Binary alloy on the fcc lattice, with V₁, V₂, V₃ and W

The infinite fcc lattice consists of the integer points (x, y, z) with x + y + z even, with metric R² = x² + y² + z². Each site has an occupation n = 0 or 1, and H = Σ V nᵢnⱼ + Σ W nᵢnⱼnₖ, counting each pair once, with couplings labelled by symmetry class. A solute atom has n = 1, and a host atom n = 0. W acts on every image of the equilateral triangle (0,0,0), (1,1,0), (1,0,1) (8 per site).

class | R² | example | pairs per site
1 | 2 | (0,0,0) to (1,1,0) | 6
2 | 4 | (0,0,0) to (2,0,0) | 3
3 | 6 | (0,0,0) to (2,1,1) | 12

Bound the least energy per site E₀ at each concentration θ from 0 to 1, for (V₁, V₂, V₃, W) = (6, −5, 2, −2), (5, −4, 1, −1), (5, −2, −4, 2) and (10, 1, 4, −1).

With spatial averages θ = ⟨n⟩, P = ⟨nᵢnⱼ⟩ and T = ⟨nᵢnⱼnₖ⟩, the energy per site is E = 6V₁P₁ + 3V₂P₂ + 12V₃P₃ + 8WT. An inequality that holds in every state of a small cluster can be averaged over all the cluster's symmetry images. That makes it a linear constraint on these moments in any configuration, periodic or not. Below, a, b, c, … are the values on a cluster's sites, in order, and brackets give the classes of their pairs. Coexisting domains of two structures attain the chord between their points (θ, E). Kanamori's method proves a chord to be E₀ by writing E minus the chord as a sum of nonnegative terms.

For (6, −5, 2, −2), E = 36P₁ − 15P₂ + 24P₃ − 16T. A search of periodic cells suggests these structures, with moments (θ, P₁, P₂, P₃, T):
I: the pure host; (0, 0, 0, 0, 0); E = 0
II: solute atoms only at (0,0,0), with periods (2,0,0), (0,2,0), (0,0,2) (4-site cell, L1₂ order); (1/4, 0, 1/4, 0, 0); E = −15/4
III: solute atoms only where y ≡ 0 mod 2 (2-site cell, L1₀ order); (1/2, 1/6, 1/2, 1/6, 0); E = 5/2
IV: host atoms only where z ≡ 0 mod 3 (3-site cell, space group I4/mmm); (2/3, 4/9, 5/9, 1/3, 1/3); E = 31/3
V: host atoms only at (0,0,0), with periods (2,0,0), (0,2,0), (0,0,2) (4-site cell, L1₂ order); (3/4, 1/2, 3/4, 1/2, 1/4); E = 59/4
VI: the pure solute; (1, 1, 1, 1, 1); E = 29

On the pair a (0,0,0), b (2,0,0) [in class 2], L₁ = ⟨b(1−a)⟩ = θ − P₂ ≥ 0.
On the equilateral triangle a (0,0,0), b (1,1,0), c (1,0,1) [all pairs in class 1; abc in T], ⟨ab(1−c) + ac(1−b) + bc(1−a)⟩ = 3P₁ − 3T, so L₂ = P₁ − T ≥ 0.
Chord I–II is exact, as E + 15θ = 15L₁ + 16L₂ + 20P₁ + 24P₃ ≥ 0.
On (0,0,0), (2,0,0), (0,1,1) [ac in class 1; ab in 2; bc in 3], the integer N = b+c−a has ⟨N⟩ = θ and ⟨N²⟩ = 3θ − 2P₁ − 2P₂ + 2P₃, so N(N−1) ≥ 0 gives L₃ = θ − P₁ − P₂ + P₃ ≥ 0.
On the tetrahedron a (0,−1,−1), b (2,0,0), c (1,1,0), d (1,0,1) [bc, bd, cd in 1; ab, ac, ad in 3], N = a+b+c+d has ⟨N⟩ = 4θ and ⟨N²⟩ = 4θ + 6P₁ + 6P₃, so (N−1)(N−2) ≥ 0 gives L₄ = 1 − 4θ + 3P₁ + 3P₃ ≥ 0.
On the regular tetrahedron a (0,0,0), b (1,1,0), c (1,0,1), d (0,1,1), add these lines, whose means follow the arrows:
  −4(a + b + c + d) → −16θ
  4(ab + ac + ad + bc + bd + cd) → 24P₁
  −3(abc + abd + acd + bcd) → −12T
Over 2⁴ states the least sum is −4, so L₅ = 1 − 4θ + 6P₁ − 3T ≥ 0.
Chord II–III is exact, as E − (25θ − 10) = 5L₁ + 10L₃ + (14/3)L₄ + (16/3)L₅ ≥ 0.
On the sites of L₂, L₆ = ⟨(1−a)(1−b)(1−c)⟩ = 1 − 3θ + 3P₁ − T ≥ 0.
On the sites of L₄, N = a+b+c+d has ⟨N⟩ = 4θ and ⟨N²⟩ = 4θ + 6P₁ + 6P₃, so (N−2)(N−3) ≥ 0 gives L₇ = 3 − 8θ + 3P₁ + 3P₃ ≥ 0.
Chord III–IV is exact, as E − (47θ − 21) = 15L₃ + 2L₅ + 10L₆ + 3L₇ ≥ 0.
On (0,0,0), (2,1,1) [in class 3], L₈ = ⟨(1−a)(1−b)⟩ = 1 − 2θ + P₃ ≥ 0.
Chord IV–V is exact, as E − (53θ − 25) = 15L₃ + 16L₆ + L₇ + 6L₈ ≥ 0.
Chord V–VI is exact, as E − (57θ − 28) = 3L₁ + 12L₃ + 16L₆ + 12L₈ ≥ 0.

The formation energies E − 29θ are −11 (II), −12 (III), −9 (IV) and −7 (V). A linear program at fixed θ also bounds E₀, starting from the range that the one-site moment leaves each term alone (Fréchet's inequalities). The table gives its bound at the θ of II, III, IV and V as larger clusters are admitted, and the worst gap there, relative to the 27/4 by which III beats a random arrangement with the same θ, which has E = 37/4.

θ | 1/4 | 1/2 | 2/3 | 3/4 | gap
each term alone (Fréchet) | −31/4 | −31/2 | −2/3 | 27/4 | 267%
plus L on ≤ 3 sites | −15/4 | 1 | 10 | 59/4 | 22%
plus L on ≤ 4 sites | −15/4 | 5/2 | 31/3 | 59/4 | 0

For (5, −4, 1, −1), E = 30P₁ − 12P₂ + 12P₃ − 8T. The candidates are:
I: θ = 0, E = 0
II: θ = 1/4, E = −3
III: θ = 1/2, E = 1
V: θ = 3/4, E = 10
VI: θ = 1, E = 22

Chord I–II is exact, as E + 12θ = 12L₁ + 8L₂ + 22P₁ + 12P₃ ≥ 0.
Chord II–III is exact, as E − (16θ − 7) = 12L₁ + 4L₄ + 3L₅ + T ≥ 0.
Chord III–V is exact, as E − (36θ − 17) = 9L₁ + 3L₃ + 8L₆ + 3L₇ ≥ 0.
On (0,0,0), (1,1,0) [in class 1], L₉ = ⟨(1−a)(1−b)⟩ = 1 − 2θ + P₁ ≥ 0.
Chord V–VI is exact, as E − (48θ − 26) = 12L₁ + 8L₆ + 12L₈ + 6L₉ ≥ 0.
The formation energies E − 22θ are −17/2 (II), −10 (III) and −13/2 (V).

For (5, −2, −4, 2), E = 30P₁ − 6P₂ − 48P₃ + 16T. The candidates are:
I: θ = 0, E = 0
VII: solute atoms only where 2x + z ≡ 0, 1 mod 4 (4-site cell, chalcopyrite-like order); (1/2, 1/6, 1/3, 1/3, 0); E = −13
VIII: host atoms only where 2x + z ≡ 0 mod 4 (4-site cell, D0₂₂ order); (3/4, 1/2, 2/3, 7/12, 1/4); E = −13
VI: θ = 1, E = −8

On the sites of L₃, (a−b+c)(a−b+c−1) ≥ 0 gives L₁₀ = θ + P₁ − P₂ − P₃ ≥ 0.
On the sites of L₄, N = b+c+d−a has ⟨N⟩ = 2θ and ⟨N²⟩ = 4θ + 6P₁ − 6P₃, so N(N−1) ≥ 0 gives L₁₁ = θ + 3P₁ − 3P₃ ≥ 0.
On the tetrahedron a (0,−1,−1), b (2,0,0), c (1,1,0), d (1,0,1) [ab, ac, ad in class 3; bcd in T], L₁₂ = ⟨ab(1−c)(1−d) + a(1−b)(1−d) + a(1−b)(1−c) + bcd(1−a)⟩ = 2θ − 3P₃ + T ≥ 0.
Chord I–VII is exact, as E + 26θ = 6L₁₀ + 8L₁₁ + 6L₁₂ + 10T ≥ 0.
On the sites of L₅, add:
  a + b + c + d → 4θ
  −2(ab + ac + ad + bc + bd + cd) → −12P₁
  3(abc + abd + acd + bcd) → 12T
Over 2⁴ states the least sum is 0, so L₁₃ = θ − 3P₁ + 3T ≥ 0.
Chord VII–VIII is exact, as E + 13 = 13L₆ + 6L₁₀ + 14L₁₂ + 5L₁₃ ≥ 0.
On the sites of L₂, ⟨a(1−b)(1−c) + b(1−a)(1−c) + c(1−a)(1−b)⟩ = 3θ − 6P₁ + 3T, so L₁₄ = θ − 2P₁ + T ≥ 0.
Chord VIII–VI is exact, as E − (20θ − 28) = 28L₉ + 6L₁₀ + 14L₁₂ + 2L₁₄ ≥ 0.
The formation energies E + 8θ are −9 (VII) and −7 (VIII). At θ = 1/2 the linear program's bound, with Fréchet's inequalities always kept, drops from −13 to −14 without L₁₀ and −40/3 without L₁₂. No other single L matters there.

For (10, 1, 4, −1), E = 60P₁ + 3P₂ + 48P₃ − 8T. The candidates are:
I: θ = 0, E = 0
IX: solute atoms only at (0,0,0), with periods (2,2,0), (2,0,2), (0,2,2) (8-site cell, space group Fm-3m); (1/8, 0, 0, 0, 0); E = 0
II: θ = 1/4, E = 3/4
X: solute atoms only at (0,0,0), (0,1,1), (0,1,3), with periods (2,2,0), (2,0,2), (0,2,2) (8-site cell, space group I4/mmm); (3/8, 1/12, 1/4, 1/12, 0); E = 39/4
III: θ = 1/2, E = 39/2
IV: θ = 2/3, E = 125/3
V: θ = 3/4, E = 217/4
XI: host atoms only at (0,0,0), with periods (2,2,0), (2,0,2), (0,2,2) (8-site cell, space group Fm-3m); (7/8, 3/4, 3/4, 3/4, 5/8); E = 313/4
VI: θ = 1, E = 103

Chord I–IX is exact, as E = 8L₂ + 52P₁ + 3P₂ + 48P₃ ≥ 0.
On a (1,0,−1), b (1,−1,0), c (0,0,0), d (2,0,0), e (1,1,0), f (0,−1,1), g (1,0,1), k (0,1,1) [ab, ac, ad, ae, bc, bd, bf, bg, ce, cf, cg, ck, de, dg, eg, ek, fg, gk in 1; ag, be, cd, fk in 2; af, ak, bk, df, dk, ef in 3], N = a+b+c+d+e+f+g+k has ⟨N⟩ = 8θ and ⟨N²⟩ = 8θ + 36P₁ + 8P₂ + 12P₃, so (N−1)(N−2) ≥ 0 gives L₁₅ = 1 − 8θ + 18P₁ + 4P₂ + 6P₃ ≥ 0.
Chord IX–II is exact, as E − (6θ − 3/4) = 8L₂ + (3/4)L₁₅ + (77/2)P₁ + (87/2)P₃ ≥ 0.
On the tetrahedron a (0,−1,−1), b (2,0,0), c (1,1,0), d (1,0,1) [bc, bd, cd in 1; ab, ac, ad in 3; bcd in T], L₁₆ = ⟨abd + abc + acd(1−b) + (1−a)(1−b)(1−c)(1−d)⟩ = 1 − 4θ + 3P₁ + 3P₃ − T ≥ 0.
On the sites of L₁₅, N = a+b+c+d+e+f+g+k has ⟨N⟩ = 8θ and ⟨N²⟩ = 8θ + 36P₁ + 8P₂ + 12P₃, so (N−2)(N−3) ≥ 0 gives L₁₇ = 3 − 16θ + 18P₁ + 4P₂ + 6P₃ ≥ 0.
Chord II–X is exact, as E − (72θ − 69/4) = (1/2)L₅ + (29/2)L₁₆ + (3/4)L₁₇ + 8T ≥ 0.
On the sites of L₁₅, N = a+b+c+d+e+f+g+k has ⟨N⟩ = 8θ and ⟨N²⟩ = 8θ + 36P₁ + 8P₂ + 12P₃, so (N−3)(N−4) ≥ 0 gives L₁₈ = 3 − 12θ + 9P₁ + 2P₂ + 3P₃ ≥ 0.
Chord X–III is exact, as E − (78θ − 39/2) = (1/2)L₅ + (29/2)L₁₆ + (3/2)L₁₈ + 8T ≥ 0.
On the sites of L₁₂, L₁₉ = ⟨abcd + b(1−a)(1−c)(1−d) + (1−a)(1−b)(1−d) + (1−a)(1−b)(1−c)⟩ = 2 − 5θ + 3P₃ + T ≥ 0.
On a cluster of 7 sites, optimized weights (not listed), checked on all 2⁷ states, give L₂₀ = 7 − 22θ + 16P₁ + P₂ + 5P₃ − 5T ≥ 0.
Chord III–IV is exact, as E − (133θ − 47) = 4L₇ + 7L₁₉ + 3L₂₀ ≥ 0.
On a (0,0,0), b (1,1,0), c (2,1,1), d (1,2,1), e (0,0,2) [ab, bc, bd, cd in 1; ae in 2; ac, ad, be, ce, de in 3], N = a+b+c+d+e has ⟨N⟩ = 5θ and ⟨N²⟩ = 5θ + 8P₁ + 2P₂ + 10P₃, so (N−3)(N−4) ≥ 0 gives L₂₁ = 6 − 15θ + 4P₁ + P₂ + 5P₃ ≥ 0.
Chord IV–V is exact, as E − (151θ − 59) = 3L₃ + 13L₆ + 5L₁₉ + 6L₂₁ ≥ 0.
On the sites of L₁₅, N = a+b+c+d+e+f+g+k has ⟨N⟩ = 8θ and ⟨N²⟩ = 8θ + 36P₁ + 8P₂ + 12P₃, so (N−6)(N−7) ≥ 0 gives L₂₂ = 21 − 48θ + 18P₁ + 4P₂ + 6P₃ ≥ 0.
Chord V–XI is exact, as E − (192θ − 359/4) = 8L₆ + (87/2)L₈ + (45/2)L₉ + (3/4)L₂₂ ≥ 0.
On the sites of L₁, L₂₃ = ⟨(1−a)(1−b)⟩ = 1 − 2θ + P₂ ≥ 0.
Chord XI–VI is exact, as E − (198θ − 95) = 8L₆ + 48L₈ + 36L₉ + 3L₂₃ ≥ 0.
The formation energies E − 103θ are −103/8 (IX), −25 (II), −231/8 (X), −32 (III), −27 (IV), −23 (V) and −95/8 (XI).

The searches whose results were kept took 2 s.